Casimir inequalities for a spin-1 Heisenberg strip with three sites, two squares and one hexagon per cell

Each cell n ∈ ℤ has spins aₙ, bₙ and cₙ of length 1 (ħ = 1), and

H = Σₙ [aₙ·bₙ + aₙ·cₙ + cₙ·aₙ₊₂ + aₙ·bₙ₊₁ + bₙ·aₙ₊₁].

Bound the ground-state energy per cell, e, in exact rationals by adding angular momenta.

Bounds are rounded outwards (lower ones down, upper ones up), but a fraction's decimal after ≈ is rounded to the nearest. The gap and percentages come from the printed bounds, and the one after “at most” is rounded up.

Averaged over n, let x = ⟨aₙ·bₙ⟩, y = ⟨aₙ·cₙ + cₙ·aₙ₊₂⟩/2 and z = ⟨aₙ·bₙ₊₁ + bₙ·aₙ₊₁⟩/2, so that e = x + 2y + 2z. A block here is two groups of spins, with one coupling inside each and one between them. The pairs in a group of total length A add up to [A(A + 1) − Σs(s + 1)]/2, and groups of lengths A ≥ B have a scalar product in [−B(A + 1), AB]. A block's lowest level, averaged over its images under the lattice's symmetries, is a linear inequality on the means, and a linear program combines these.

Single bonds give x ≥ −2, y ≥ −2 and z ≥ −2, so e ≥ −2 − 4 − 4 = −10.

Blocks of three spins:
- a₁·(b₁ + c₁) ≥ −1×(2 + 1), so x + y ≥ −3 (the last optimum had −4).
- c₁·(a₁ + a₃) ≥ −1×(2 + 1), so y ≥ −3/2 (was −2).
- b₂·(a₁ + a₃) ≥ −1×(2 + 1), so z ≥ −3/2 (was −2).
Then e = (x + y) + y + 2z ≥ −3 − 3/2 − 3 = −15/2 = −7.5. An optimal point is x = −3/2, y = −3/2, z = −3/2.

Blocks of four spins:
- a₃·(c₁ + b₃ + c₃) ≥ −1×(3 + 1), so x + 2y ≥ −4 (was −9/2).
- b₂·(a₁ + a₂ + a₃) ≥ −1×(3 + 1), so x + 2z ≥ −4 (was −9/2).
- a₃·(c₁ + b₂ + c₃) ≥ −1×(3 + 1), so 2y + z ≥ −4 (was −9/2).
Then e = (1/3)(x + 2y) + (2/3)(x + 2z) + (2/3)(2y + z) ≥ −4/3 − 8/3 − 8/3 = −20/3 ≈ −6.6667. An optimal point is x = −4/3, y = −4/3, z = −4/3.

Blocks of five spins:
- a₂·(b₁ + b₂ + c₂ + b₃) ≥ −1×(4 + 1), so x + y + 2z ≥ −5 (was −16/3).
- a₃·(c₁ + b₂ + b₃ + c₃) ≥ −1×(4 + 1), so x + 2y + z ≥ −5 (was −16/3).
- a₃·(c₁ + b₂ + c₃ + b₄) ≥ −1×(4 + 1), so y + z ≥ −5/2 (was −8/3).
Then e = (1/2)(x + y + 2z) + (1/2)(x + 2y + z) + (1/2)(y + z) ≥ −5/2 − 5/2 − 5/4 = −25/4 = −6.25. An optimal point is x = −5/4, y = −5/4, z = −5/4.

Blocks of six spins:
- a₃·(c₁ + b₂ + b₃ + c₃ + b₄) ≥ −1×(5 + 1), so x + 2y + 2z ≥ −6 (was −25/4).
Then e = (x + 2y + 2z) ≥ −6. An optimal point is x = −2, y = −1, z = −1.

All two-group blocks of up to six among nine consecutive spins (ordered a₁, b₁, c₁, a₂, …), with 18 unknowns, stay at −6.

From above, take products of blocks in which two groups at full length are coupled to their least total spin. The projection theorem gives the moments, and a bond between blocks has their product. Periods of 1, 2 and 3 cells were searched.
- Single spins, repeated every cell: point a₁ up and b₁, c₁ down. Then x = −1, y = −1 and z = −1, so e ≤ −5.
- Pairs: nothing lower was found.
- Up to five spins, repeated every three cells: couple c₁ + b₂ + b₃ + c₃ (spin 4) with a₃ to total spin 3, pointing down, so that, for example, ⟨c₁·a₃⟩ = −5/4, ⟨cᶻ₁⟩ = −15/16 and ⟨aᶻ₃⟩ = 3/4; point a₁, a₂ up and b₁, c₂ down. Then x = (−1 − 15/16 − 5/4)/3 = −17/16, y = (−2×15/16 − 2×1 − 2×5/4)/6 = −17/16 and z = (−1 − 5/4 − 3×15/16 − 3/4)/6 = −31/32, so e ≤ −41/8 = −5.125.

Numerically, weighted clusters of 8 spins certify e ≥ −6.314 (0.2 s for the best cluster tried), and a matrix-product state of bond dimension 32 certifies e ≤ −5.844 (1 s). The gap between the rational bounds −6 and −41/8 is 0.875, about 15% of |e| ≈ 5.844. By the numerical bounds, the rational lower bound's own error is at most 18% of that gap.

The matrix-product state has x = −1.154, y = −1.194 and z = −1.151 (uncertified).

With coupling J on the z bonds, e = x + 2y + 2Jz. The inequalities above give:

J | optimal x, y, z | e ≥
0 to 1 | −2, −1, −1 | −4 − 2J
1 to 4 | −1, −1, −3/2 | −3 − 3J